Stretching zero-point energy of 2-chloropropionitrile

Consider the 8 bonds of 2-chloropropionitrile (SMILES CC(Cl)C#N), leaving out all other motion: 1 is C–Cl (1.821 Å, a = 1.67 Å⁻¹); 2 is C–C (1.465 Å, a = 1.88 Å⁻¹); 3 is C–N (1.158 Å, a = 2.15 Å⁻¹); 4 is C–C (1.527 Å, a = 1.76 Å⁻¹); 5 is C–H (1.100 Å, a = 1.97 Å⁻¹); 6 is C–H (1.099 Å, a = 1.92 Å⁻¹); 7 is C–H (1.101 Å, a = 1.93 Å⁻¹); 8 is C–H (1.099 Å, a = 1.92 Å⁻¹). With Δrᵢ a bond's extension and aᵢ its Morse parameter, let xᵢ = aᵢΔrᵢ ∈ ℝ, pᵢ = −i∂/∂xᵢ and yᵢ = 1 − exp(−xᵢ). Wilson's kinetic matrix and B3LYP/def2-SVP force constants, rounded and without couplings under 0.4%, give symmetric matrices g and f. In cm⁻¹, H = p·gp + y·fy, with

p·gp = 5.26p₁² + 9.93p₂² + 12.1p₃² + 8.7p₄² + 70.4p₅² + 66.8(p₆² + p₈²) + 67.5p₇² − 2.9(p₁p₂ + p₁p₄) − 2.4p₁p₅ − 11p₂p₃ − 3.6p₂p₄ − 3.2(p₂p₅ + p₄p₇ + p₄p₈) − 3.5p₄p₅ − 3.3p₄p₆ − 3.4(p₆p₇ + p₆p₈ + p₇p₈),
y·fy = 27000y₁² + 36700y₂² + 109000y₃² + 36100y₄² + 34300y₅² + 36800(y₆² + y₈²) + 35900y₇² + 5400y₁y₂ − 680y₁y₃ + 4200y₁y₄ + 1100(y₁y₅ + y₄y₅) + 1000y₂y₃ + 4000y₂y₄ + 1700y₂y₅ − 530y₃y₄ + 830y₄y₆ + 950y₄y₇ + 670y₄y₈.

Bound its lowest eigenvalue E. All claims are about this model, not about experiment.

Bounds, including any figure marked "at least", are rounded outwards (lower ones down, upper ones up); within lower bounds, ε and d·η/2 are rounded up, and the bonds' energies down. The percentages below come from the printed numbers.

Uncoupled, each bond would be a Morse oscillator with energy √(gᵢᵢfᵢᵢ) − gᵢᵢ/4, in all 375.540 + 601.199 + 1145.409 + 558.244 + 1536.337 + 1551.178 + 1539.804 + 1551.178 = 8858.889. Since |2gᵢⱼpᵢpⱼ| ≤ ε(gᵢᵢpᵢ² + gⱼⱼpⱼ²) for ε = |gᵢⱼ|/√(gᵢᵢgⱼⱼ), and likewise for f, paying for the cross terms leaves the shares (0.521, 0.042, 0.498, 0.317, 0.805, 0.879, 0.881, 0.881) of the gᵢᵢ and (0.82, 0.827, 0.98, 0.82, 0.941, 0.988, 0.986, 0.99) of the fᵢᵢ. So E ≥ 245.63 + 112.4 + 800.78 + 285.03 + 1338.29 + 1446.43 + 1435.99 + 1449.54 = 7114.09, and with one quantum in bond 2 the next level is at least 7338.27.

Completing a square with any vector field F(x) gives p·gp ≥ div F − F·g⁻¹F. Take F = N(y − η) for a matrix N with diagonal d, so that div F = Σdᵢ(1 − yᵢ), and put η = f⁻¹d/2. What remains is a quadratic form, and

E ≥ tr N − d·η/2 whenever f − Nᵀg⁻¹N ⪰ 0.

For N = diag(235.5, 261.6, 802.7, 324.1, 1440.9, 1484.2, 1475.5, 1484.8) that matrix has the pivots 14700, 25900, 24500, 19500, 2440, 3080, 2240, 4.54, and E ≥ 7509.3 − 62.78. The choice N = √(gf) makes the matrix vanish. Its trace is half the sum of the harmonic frequencies 673.1, 965.3, 1155.5, 2386.8, 3047.4, 3106.6, 3161.0, 3175.4, which before their rounding is at least 8835.52. It has d = (362.32, 554.59, 1128.90, 546.31, 1552.81, 1567.25, 1556.06, 1567.29) and η = (0.00524, 0.00626, 0.00518, 0.00589, 0.0223, 0.0212, 0.0216, 0.0212), whose unrounded values give d·η/2 ≤ 74.62.

From above, take the product of exp(−bᵢ(1 − mᵢ)xᵢ + bᵢyᵢ), with b = (71.65, 60.79, 94.91, 64.42, 22.07, 23.47, 23.06, 23.47) and means ⟨y⟩ = m = (0.00543, 0.00691, 0.00527, 0.00604, 0.0223, 0.0212, 0.0216, 0.0212). Its energy is 4392.43 (kinetic) + 4392.92 (variances) + 75.14 (m·fm). Ritz's method multiplies it by polynomials in y. Each distance below is to the best opposite bound, 8760.90 or 8761.26, relative to the anharmonic correction 74.62.

method | bound | distance | time
N diagonal | ≥ 7446.52 | 1760% | 50 ms
N on bonds that meet (34 entries) | ≥ 8732.6 | 38% | 60 ms
N full (64 entries) | ≥ 8760.90 | 0.48% | 40 ms
degree 0 (1 function) | ≤ 8860.5 | 133% | 50 ms
degree 2 (45 functions) | ≤ 8769.3 | 11% | 60 ms
degree 4 (495 functions) | ≤ 8762.0 | 1.5% | 90 ms
degree 6 (3003 functions) | ≤ 8761.26 | 0.48% | 200 ms

Temple's inequality cannot start, since 7338.27 is 1420 below the trial energy. So 8760.90 ≤ E ≤ 8761.26 for 2-chloropropionitrile, and the uncoupled value is too high by at least 97.

Forcing some entries of N to zero, and maximizing its trace again, shows what the 5 kinds of pair with the largest |NᵢⱼNⱼᵢ| are worth; the loss is the fall in the lower bound. Couplings are relative to the geometric mean of the diagonal, and the correlation of the y's is the Ritz state's.

pairs | bonds | in g | in f | correlation | loss
(2,3) | C–C, C–N | −0.502 | 0.008 | −0.261 | 420
(2,4) | C–C, C–C | −0.194 | 0.055 | −0.134 | 80
(1,4) | C–Cl, C–C | −0.214 | 0.067 | −0.145 | 79
(1,2) | C–Cl, C–C | −0.201 | 0.086 | −0.156 | 62
(4,8) | C–C, C–H | −0.066 | 0.009 | −0.034 | 39

For other masses, recalculate the full N, and the Ritz value at degree 6 with b and m adapted to the new g. A deuteron on bond 5 makes g₅₅ = 37.97 and 8352.92 ≤ E ≤ 8353.30. A deuteron on bond 6 makes g₆₆ = 35.99 and 8350.36 ≤ E ≤ 8350.73. A deuteron on bond 7 makes g₇₇ = 36.37 and 8353.51 ≤ E ≤ 8353.87. A deuteron on bond 8 makes g₈₈ = 35.99 and 8350.43 ≤ E ≤ 8350.79. These brackets do not decide which site is lowest.

Gaps and ratios use the printed bounds unless stated. Intermediate decimals and uncertified values are each rounded from full precision. The final lower bound is that of the full N, kept to eight decimals.